A strict-correlation bound on the ground state of four electrons hopping on 9 sites of a triangular lattice

A finite lattice model has four spin-polarized electrons, at most one per site. Along two unit vectors at 60°, the sites are A (2,0), B (1,1), C (2,1), D (3,1), E (0,2), F (1,2), G (2,2), H (3,2), J (4,2):

    A
   B C D
  E F G H J

The Coulomb pair energy 120/r is rounded to w = 120, 69, 60, 45, 40, 35, 33, 30 at squared distances r² = 1, 3, 4, 7, 9, 12, 13, 16. A trap 24r² around C gives the rounded site energies v = A 24, B 24, C 0, D 24, E 72, F 24, G 24, H 72, J 168. With n_i counting the particles on site i, the Hamiltonian is Ĥ = T + Σ v_i n_i + W, where W is the total repulsion and T hops with amplitude −t = −10 along the bonds AB, AC, BC, BE, BF, CD, CF, CG, DG, DH, EF, FG, GH, HJ. E₀ is its lowest eigenvalue.

Bounds are rounded outwards (lower ones down, upper ones up). Gaps come from the printed numbers.

The pair energies are
    B   C   D   E   F   G   H   J
A 120 120  69  60  69  60  45  35
B     120  60 120 120  69  45  33
C         120  69 120 120  69  45
D              45  69 120 120  69
E                 120  60  40  30
F                     120  60  40
G                         120  60
H                             120

Upper bounds. Without hopping, the best configuration (list of occupied sites) is ADEG, with repulsion 69 + 60 + 60 + 45 + 120 + 60 = 414 and site energy 144, so E₀ ≤ 558. A trial vector from diagonalizing 126 states gives E₀ ≤ 534.01, with ⟨n⟩ = A 0.97, B 0.09, C 0.32, D 0.36, E 0.83, F 0.24, G 0.33, H 0.78, J 0.08. Gaps are relative to the 23.99 that hopping gains.

Lower bounds. For any potential u, Ĥ = (T + Σ (v_i + u_i) n_i) + (W − Σ u_i n_i). The first part describes free fermions, and is at least the sum of its lowest filled levels, which are rounded down here. The second is classical, and is at least its minimum over the 126 configurations.
1. Take u = 0. The filled levels sum to −19.75 + 11.71 + 19.08 + 27.17 = 38.21. The classical minimum is 305, at AEGJ. So E₀ ≥ 343.21 (gap 795%).
2. Take u = −v, which leaves bare hopping. The filled levels sum to −35.82 − 19.71 − 6.97 − 4.83 = −67.33. The classical minimum is 414 + 144 = 558, at ADEG. So E₀ ≥ 490.67 (gap 181%).
3. Take the mean field of the trial occupations, Σ_{j≠i} w_ij ⟨n_j⟩, rounded and shifted: u = (9, 176, 164, 114, 0, 141, 134, 21, 35). The filled levels sum to 31.50 + 69.96 + 87.73 + 130.62 = 319.81. The classical minimum is 391 − 466 = −75, at BDFJ. So E₀ ≥ 244.81 (gap 1206%).
4. Maximize over u, which is Kohn–Sham theory with the strictly correlated functional, and round: u = (104, 144, 152, 117, 74, 138, 127, 81, 0). The filled levels sum to 114.05 + 126.01 + 136.61 + 149.89 = 526.56. The classical minimum is 459 − 467 = −8, at ABFH (tied with ACEH, ADEG, ADFH, ADFJ and BDFJ). So E₀ ≥ 518.56 (gap 64%).

Before u is rounded, mixtures of the free ground states and of the classical minima share one density, A 0.93, B 0.17, C 0.45, D 0.46, E 0.73, F 0.27, G 0.28, H 0.59, J 0.13 (uncertified; rounding makes them total 4.01). The determinant of the filled levels is itself a trial state, with energy at most 544.9. The gap of 15.45 has two sources: the trial vector lies 5.33 above step 4's sum of levels and 10.12 above its classical minimum. Eight of the vector's likeliest configurations are
configuration | repulsion W | Σu | W − Σu above its minimum | probability
ACEH | 120 + 60 + 45 + 69 + 69 + 40 = 403 | 411 | 0 | 0.228
AEGH | 60 + 60 + 45 + 60 + 40 + 120 = 385 | 386 | 7 | 0.190
ADEH | 69 + 60 + 45 + 45 + 120 + 40 = 379 | 376 | 11 | 0.119
AEFH | 60 + 69 + 45 + 120 + 40 + 60 = 394 | 397 | 5 | 0.076
ADEG | 69 + 60 + 60 + 45 + 120 + 60 = 414 | 422 | 0 | 0.051
ADFH | 69 + 69 + 45 + 69 + 120 + 60 = 432 | 440 | 0 | 0.047
ADEF | 69 + 60 + 69 + 45 + 69 + 120 = 432 | 433 | 7 | 0.044
ACDE | 120 + 69 + 60 + 120 + 69 + 45 = 483 | 447 | 44 | 0.026

Changing the hopping, with u optimized anew and each gap relative to that hopping's gain:
t | E₀ ≥, with u = 0 | E₀ ≥, best u | E₀ ≤ | gap
2 | 371.2 | 555.25 | 556.84 | 137%
8 | 350.8 | 529.89 | 542.56 | 82%
10 | 343.2 | 518.56 | 534.01 | 64%
20 | 299.7 | 458.59 | 478.76 | 25%
80 | −51.6 | 64.77 | 91.78 | 5.8%
200 | −839.6 | −739.37 | −711.08 | 2.2%